Testing second-order perturbation theory for a Coulomb-plus-linear potential in three dimensions

(a) A particle in three dimensions has H = −∇² + V with V = 2r/3 − 12/r (ħ²/2m = 1). E₀ is its lowest energy with angular momentum ℓ = 2. Let C be the energy through second order in P = 2r/3. First order is too high and the second-order term is negative, which suggests E₀ ≥ C. Prove or refute this.
(b) As in (a), with V = r − 12/r and P = r.
(c) As in (a), with V = 2r − 12/r and P = 2r.

Bounds are rounded outwards (lower ones down, upper ones up), energy variances are rounded up, and in the proof C is rounded towards E₀. Gaps and percentages come from the rounded numbers as printed.

(a) Writing ψ = r²Yf(r), with Y a spherical harmonic, makes f a radial function in 7 dimensions, with ∇²f = f″ + 6f′/r and weight r⁶.

Without P the state is φ = e^(−2r), at energy −4. Averaging over the normalized φ², ⟨rⁿ⁺¹⟩/⟨rⁿ⟩ = (n + 7)/4, so ⟨r⟩ = 7/4, ⟨r²⟩ = 7/2 and ⟨r³⟩ = 63/8. Then the first order is ⟨2r/3⟩ = 7/6. The correction gφ solves −∇²g + 4g′ = 7/6 − 2r/3, and matching powers gives g = −r²/12. The second order is
  ⟨g(P − 7/6)⟩ = ⟨−r³/18 + 7r²/72⟩ = −7/16 + 49/144 = −7/72
so C = −4 + 7/6 − 7/72 = −211/72 < −2.9305.

Let E₁ be the next level in this sector. The Coulomb potential V₀ = −15/r has levels eₙ = −225/(4(n + 3)²). Since
  r(V − V₀ − 14/5) = 2r²/3 − 14r/5 + 3 = (2/3)(r − 21/10)² + 3/50 ≥ 0
min–max gives E₁ ≥ −225/64 + 14/5 = −229/320 > −3/4. If E₁ ≥ ρ, then (H − E₀)(H − ρ) ≥ 0, so a state of mean energy η < ρ and variance σ² gives Temple's bounds η − σ²/(ρ − η) ≤ E₀ ≤ η.

For f = φ = e^(−13r/6), (H + 169/36)f = (2r/3 + 1/r)φ. Averaging over the normalized φ², ⟨rⁿ⁺¹⟩/⟨rⁿ⟩ = 3(n + 7)/13, so ⟨1/r²⟩ = 169/270, ⟨1/r⟩ = 13/18, ⟨r⟩ = 21/13 and ⟨r²⟩ = 504/169. Then
  (f, (H + 169/36)f) = ⟨2r/3 + 1/r⟩ = 14/13 + 13/18 = 421/234
  ‖(H + 169/36)f‖² = ⟨4r²/9 + 4/3 + 1/r²⟩ = 224/169 + 4/3 + 169/270 = 149881/45630
so η = −169/36 + 421/234 = −1355/468 and σ² = 149881/45630 − (421/234)² < 0.0478. Thus E₀ ≥ −1355/468 − 0.0478/(−3/4 + 1355/468) > −2.9176. That exceeds C, so the claim is true here.

So −2.9176 ≤ E₀ ≤ −2.8952, a gap of 0.45% of the kinetic energy (4.98). Numerically (uncertified) E₀ ≈ −2.90767. On the same scale the lower bound misses it by 0.20%, and the upper by 0.25%. C ≈ −2.93056 lies below the numerical E₀ by 0.46% of that scale.

(b) Without P the state is φ = e^(−2r), at energy −4. Averaging over the normalized φ², ⟨rⁿ⁺¹⟩/⟨rⁿ⟩ = (n + 7)/4, so ⟨r⟩ = 7/4, ⟨r²⟩ = 7/2 and ⟨r³⟩ = 63/8. Then the first order is ⟨r⟩ = 7/4. The correction gφ solves −∇²g + 4g′ = 7/4 − r, and matching powers gives g = −r²/8. The second order is
  ⟨g(P − 7/4)⟩ = ⟨−r³/8 + 7r²/32⟩ = −63/64 + 49/64 = −7/32
so C = −4 + 7/4 − 7/32 = −79/32 < −2.468.

The Coulomb potential V₀ = −18/r has levels eₙ = −81/(n + 3)². Since
  r(V − V₀ − 39/8) = r² − 39r/8 + 6 = (r − 39/16)² + 15/256 ≥ 0
min–max gives E₁ ≥ −81/16 + 39/8 = −3/16 > −1/3.

For f = φ = e^(−9r/4), (H + 81/16)f = (r + 3/(2r))φ. Averaging over the normalized φ², ⟨rⁿ⁺¹⟩/⟨rⁿ⟩ = 2(n + 7)/9, so ⟨1/r²⟩ = 27/40, ⟨1/r⟩ = 3/4, ⟨r⟩ = 14/9 and ⟨r²⟩ = 224/81. Then
  (f, (H + 81/16)f) = ⟨r + 3/(2r)⟩ = 14/9 + 9/8 = 193/72
  ‖(H + 81/16)f‖² = ⟨r² + 3 + 9/(4r²)⟩ = 224/81 + 3 + 243/160 = 94403/12960
so η = −81/16 + 193/72 = −343/144 and σ² = 94403/12960 − (193/72)² < 0.0989. Thus E₀ ≥ −343/144 − 0.0989/(−1/3 + 343/144) > −2.431. That exceeds C, so the claim is true here.

So −2.431 ≤ E₀ ≤ −2.381, a gap of 0.93% of the kinetic energy (5.38). Numerically (uncertified) E₀ ≈ −2.4018. On the same scale the lower bound misses it by 0.54%, and the upper by 0.39%. C ≈ −2.4688 lies below the numerical E₀ by 1.2% of that scale.

(c) Without P the state is φ = e^(−2r), at energy −4. Averaging over the normalized φ², ⟨rⁿ⁺¹⟩/⟨rⁿ⟩ = (n + 7)/4, so ⟨r⟩ = 7/4, ⟨r²⟩ = 7/2 and ⟨r³⟩ = 63/8. Then the first order is ⟨2r⟩ = 7/2. The correction gφ solves −∇²g + 4g′ = 7/2 − 2r, and matching powers gives g = −r²/4. The second order is
  ⟨g(P − 7/2)⟩ = ⟨−r³/2 + 7r²/8⟩ = −63/16 + 49/16 = −7/8
so C = −4 + 7/2 − 7/8 = −11/8 = −1.375.

For real W(r), integrating ‖f′ + Wf‖² by parts gives H = A†A + U, with A = d/dr + W and U = V + div W − W², where div W = W′ + 6W/r (it is enough to treat f that vanish near r = 0). As A†A ≥ 0, E₀ ≥ inf U, and a number lies under U if the difference can be written with no negative term. With W = a, U = 2r − a² + (6a − 12)/r, and inf U is largest near a = 2.49. For W = 5/2,
  div W = 15/r and W² = 25/4
  U = 2r − 25/4 + 3/r
  r(U + 34/25) = 2r² − 489r/100 + 3 = 2(r − 489/400)² + 879/80000 ≥ 0
so E₀ ≥ −34/25 = −1.36. That exceeds C, so the claim is true here.

Upper bound. The mean energy of any trial state is at least E₀. Take f = φ = √r·e^(−3r), so that f′/φ = 1/(2r) − 3. Averaging over the normalized φ², ⟨rⁿ⁺¹⟩/⟨rⁿ⟩ = (n + 8)/6, so ⟨1/r²⟩ = 6/7, ⟨1/r⟩ = 6/7 and ⟨r⟩ = 4/3. Then
  kinetic = ⟨9 − 3/r + 1/(4r²)⟩ = 9 − 18/7 + 3/14 = 93/14
  potential = ⟨2r − 12/r⟩ = 8/3 − 72/7 = −160/21
and E₀ ≤ 93/14 − 160/21 = −41/42 < −0.976.

So −1.360 ≤ E₀ ≤ −0.976, a gap of 6.0% of the kinetic energy (6.41). Numerically (uncertified) E₀ ≈ −0.9860. On the same scale the lower bound misses it by 5.8%, and the upper by 0.16%. C = −1.375 lies below the numerical E₀ by 6.1% of that scale.